A bound from hypervirial identities for a quadratic-plus-quartic potential in three dimensions

A particle in three dimensions has H = −∇² + V with V = 2r⁴ + 4r² (ħ²/2m = 1). E₀ is its lowest energy with angular momentum ℓ = 3. Bound E₀ from below using only the relations between the moments of an eigenstate.

Bounds are rounded outwards (lower ones down, upper ones up). Gaps and percentages come from the rounded numbers as printed.

Writing ψ = r³Yf(r), with Y a spherical harmonic, makes f a radial function in 9 dimensions, with ∇²f = f″ + 8f′/r and weight r⁸.

In an eigenstate the commutator of H with rⁿ⁺¹ d/dr averages to zero. Eliminating f′² by the equation of motion leaves E⟨rⁿ⟩ = ⟨rⁿV + rⁿ⁺¹V′/(2n + 2)⟩ − (n(n − 7)(n + 7)/(4(n + 1)))⟨rⁿ⁻²⟩. A combination of these reads E⟨w⟩ = ⟨wU⟩, and if its weight w(r) is positive then E ≥ inf U.

Here
  n = 2: E⟨r²⟩ = ⟨10r⁶/3 + 16r⁴/3 + 15/2⟩
The weight w = r² gives wU = 10r⁶/3 + 16r⁴/3 + 15/2, and
  r²(U − 847/54) = 10r⁶/3 + 16r⁴/3 − 847r²/54 + 15/2 = (r² − 5/6)²(10r²/3 + 54/5) + 4r⁴/45 ≥ 0
so E₀ ≥ 847/54 > 15.68.

Upper bound. The mean energy of any trial state is at least E₀. The state f = e^(−ar²/2) has ⟨rⁿ⁺²⟩/⟨rⁿ⟩ = (n + 9)/(2a), and kinetic energy 9a/2. So ⟨H⟩ = 9a/2 + 99/(2a²) + 18/a, which has a minimum near a = 3.27, and a = 7/2 gives E₀ ≤ 63/4 + 198/49 + 36/7 = 4887/196 < 24.94.

So 15.68 ≤ E₀ ≤ 24.94, a gap of 37% of the height above the bottom of the well. Numerically (uncertified) E₀ ≈ 24.794. On the same scale the lower bound misses it by 37%, and the upper by 0.59%.